Be³⁺ beside a point charge of −3 at a separation of 0.6: a two-sided bound from Temple's inequality, and the terms that raise the lower bound

An electron moves around two fixed point charges on the z axis: A, of charge 4, at z = −0.3, and B, of charge −3, at z = 0.3. Its distances are a from A and b from B. E is the ground-state energy. In atomic units, without the constant Coulomb energy between A and B,
  H = −∇²/2 + V, with V = 3/b − 4/a.
The task is to bound E from both sides, without a basis set. Proved bounds are rounded outwards at each step, starting from unrounded values. The window and the final percentages come from the printed energies, and a number after “at most” is rounded up.

The configurations are |a − b| ≤ 0.6 ≤ a + b. Let c = (a² + b² − 0.36)/(2ab), the cosine of the angle between the directions to A and B. The lowest state is unique and has no nodes, so it is a function of a and b. With Δ = ∇²,
  |∇a|² = 1, |∇b|² = 1, ∇a·∇b = c, Δa = 2/a, Δb = 2/b.

Let E₁ be the next level among states of this form, or the start of their continuum if there is none. On these states (H − E)(H − E₁) ≥ 0, as no level lies between. For a trial state with mean ⟨H⟩ < E₁ and variance σ² = ⟨H²⟩ − ⟨H⟩², that gives
  ⟨H⟩ − σ²/(E₁ − ⟨H⟩) ≤ E ≤ ⟨H⟩ (Temple's inequality).
E₁ may be replaced by a proved lower bound that is still above ⟨H⟩, but not by a variational estimate, which is too high. So first bound E₁ from below.

Leaving out the nonnegative term 3/b can only lower each level. What is left is K = −∇²/2 − 4/a. This is hydrogen-like, with levels −8/n², and among all states with this angular momentum about the axis there is one with n = 1 below those with n = 2. This proves E₁ ≥ −2.

So use E₁ ≥ −2. Now take ψ = P exp(−S). For any function g,
  H(g exp(−S)) = (Wg + ∇S·∇g − Δg/2) exp(−S), with W = V + ΔS/2 − |∇S|²/2.
The variance is the mean square of Hψ/ψ − ⟨H⟩, the deviation of the local energy. Each round shows how much of it lies in a few regions, but chooses its term by scanning a fixed list of 19 terms for P and 3 for S. A constant in a denominator is tried at two values, and the better is used. Terms are ranked by the lower bound that they give. The best term, one of the next four, the one with the lowest ⟨H⟩ and a few drawn at random are shortlisted and optimized more thoroughly, and the best of them is kept. A large variational calculation, which is no part of the proof, is done first to set the regions and the constants, to measure gains and to judge when to stop.
The tables below are only computed. Those of the shortlists use unrounded values, and leave out near-ties with the best. For each state that is kept, P is optimized again after S is rounded, and ⟨H⟩ and σ² are enclosed by quadrature with rigorous error bounds.

Start with S = 4.05a − 0.8b and P = 1. The local energy is
  W = 0.05/a + 2.2/b − 8.52125 + 3.24c,
so its mean and variance follow from those of its terms, which are shown rounded:
  term | mean | covariances with the terms so far
  1/a | 3.6129 | 13.96
  1/b | 1.41271 | 0.433, 0.3766
  c | 0.54635 | −0.569, −0.1999, 0.2063
Then ⟨H⟩ ≈ −3.4625 and σ² ≤ 1.09. Temple's correction is at most 1.09/1.46 ≤ 0.747, which proves −4.210 ≤ E ≤ −3.462.

Round 1. Of four regions, which may overlap, those with the most variance are:
  region | probability | share of σ² | mean deviation there
  a < 0.15 | 10% | 21% | −0.3
  b < 0.3 | 1% | 48% | 4.3
  c < −0.3 | 8% | 40% | −1.4
With S = αa + βb, some shortlisted terms for P have these values of ∇S·∇g − Δg/2:
  g = ab: −a/b − b/a − c + αb + βa + αac + βbc
  g = b²: −3 + 2βb + 2αbc
  g = 1/(0.5 + b)²: 2/(b(0.5 + b)³) − 2β/(0.5 + b)³ − 2αc/(0.5 + b)³ − 3/(0.5 + b)⁴
With all the parameters optimized again for each shortlisted term:
  term | its coefficient | ⟨H⟩ | σ² | lower bound
  ab in P | 1.6 | −3.4809 | 0.221 | −3.630
  (a − b)² in S | 0.45 | −3.4726 | 0.253 | −3.644
  b² in P | −0.092 | −3.4547 | 1.06 | −4.186
  1/(0.5 + b)² in P | −0.12 | −3.4490 | 0.670 | −3.911
Keep ab in P. Rounded, S = 4.9a − 0.4b and P = 1 + 1.55ab.
Then ⟨H⟩ ≈ −3.4816 and σ² ≤ 0.223. Temple's correction is at most 0.223/1.48 ≤ 0.151, which proves −3.633 ≤ E ≤ −3.481.

Round 2. Of four regions, which may overlap, those with the most variance are:
  region | probability | share of σ² | mean deviation there
  b < 0.3 | 1% | 60% | 1.7
  a > 0.8 | 8% | 11% | −0.28
  c < −0.3 | 8% | 25% | 0.05
With S = αa + βb, some shortlisted terms for P have these values of ∇S·∇g − Δg/2:
  g = 1/(0.5 + a + b): 1/(a(0.5 + a + b)²) + 1/(b(0.5 + a + b)²) − α(1 + c)/(0.5 + a + b)² − β(1 + c)/(0.5 + a + b)² − 2(1 + c)/(0.5 + a + b)³
  g = a(a − b)²: 2a²/b − 9a − b²/a + 6b + 4ac − 2bc + 3αa² − 4αab + αb² − 2βa² + 2βab − 2αa²c + 2αabc + 3βa²c − 4βabc + βb²c
  g = 1/(1 + a): 1/(a(1 + a)²) − α/(1 + a)² − βc/(1 + a)² − 1/(1 + a)³
  g = (a − b)²: −2(a − b)/a + 2(a − b)/b + 2(c − 1) + 2α(1 − c)(a − b) + 2β(a − b)(c − 1)
With all the parameters optimized again for each shortlisted term:
  term | its coefficient | ⟨H⟩ | σ² | lower bound
  1/(0.5 + a + b) in P | no gain (meaning under about 1% of what is left to gain)
  1/(0.5 + b)² in P | −0.080 | −3.4810 | 0.113 | −3.557
  a(a − b)² in P | −0.62 | −3.4841 | 0.0943 | −3.548
  1/(1 + a) in P | 0.13 | −3.4817 | 0.211 | −3.624
  (a − b)² in P | −0.25 | −3.4865 | 0.161 | −3.595
  (a − b)² in S | 0.30 | −3.4881 | 0.119 | −3.568
Keep a(a − b)² in P, although (a − b)² in S gives a lower ⟨H⟩. Rounded, S = 5a − 0.38b and P = 1 + 1.95ab − 0.6a(a − b)².
Then ⟨H⟩ ≈ −3.48440 and σ² ≤ 0.0944. Temple's correction is at most 0.0944/1.48 ≤ 0.0638, which proves −3.5483 ≤ E ≤ −3.4844.

Round 3. Of four regions, which may overlap, those with the most variance are:
  region | probability | share of σ² | mean deviation there
  a < 0.15 | 10% | 24% | −0.19
  b < 0.3 | 1% | 17% | 0.5
  a > 0.8 | 8% | 24% | −0.28
With S = αa + βb, some shortlisted terms for P have these values of ∇S·∇g − Δg/2:
  g = (a + b)²: −2(a + b)/a − 2(a + b)/b − 2(1 + c) + 2α(1 + c)(a + b) + 2β(1 + c)(a + b)
With all the parameters optimized again for each shortlisted term:
  term | its coefficient | ⟨H⟩ | σ² | lower bound
  (a − b)²/(a + b) in P | −0.13 | −3.48961 | 0.0133 | −3.4985
  (a − b)⁴ in S | 0.070 | −3.48560 | 0.0898 | −3.5460
  (a + b)² in P | −0.30 | −3.48933 | 0.0415 | −3.5172
  (a − b)² in P | −0.30 | −3.48933 | 0.0415 | −3.5172
  (a − b)² in S | 0.33 | −3.48926 | 0.0479 | −3.5214
Keep (a − b)²/(a + b) in P. Rounded, S = 4.82a − 0.62b and P = 1 + 1.08ab − 0.8a(a − b)² − 0.135(a − b)²/(a + b).
Then ⟨H⟩ ≈ −3.489607 and σ² ≤ 0.0134. Temple's correction is at most 0.0134/1.48 ≤ 0.00906, which proves −3.49867 ≤ E ≤ −3.48960.
In one more round, the best term closes less than a fifth of the gap from the last table's best bound to the large calculation's E, so stop here.

The window is 0.0091 wide, at most 0.26% of the binding energy below the continuum at 0. The large variational calculation gives E ≈ −3.49067 and E₁ ≤ −0.32 (computed). So 88% of the window lies below E, and a better bound on E₁ could cut Temple's correction by at most 54%.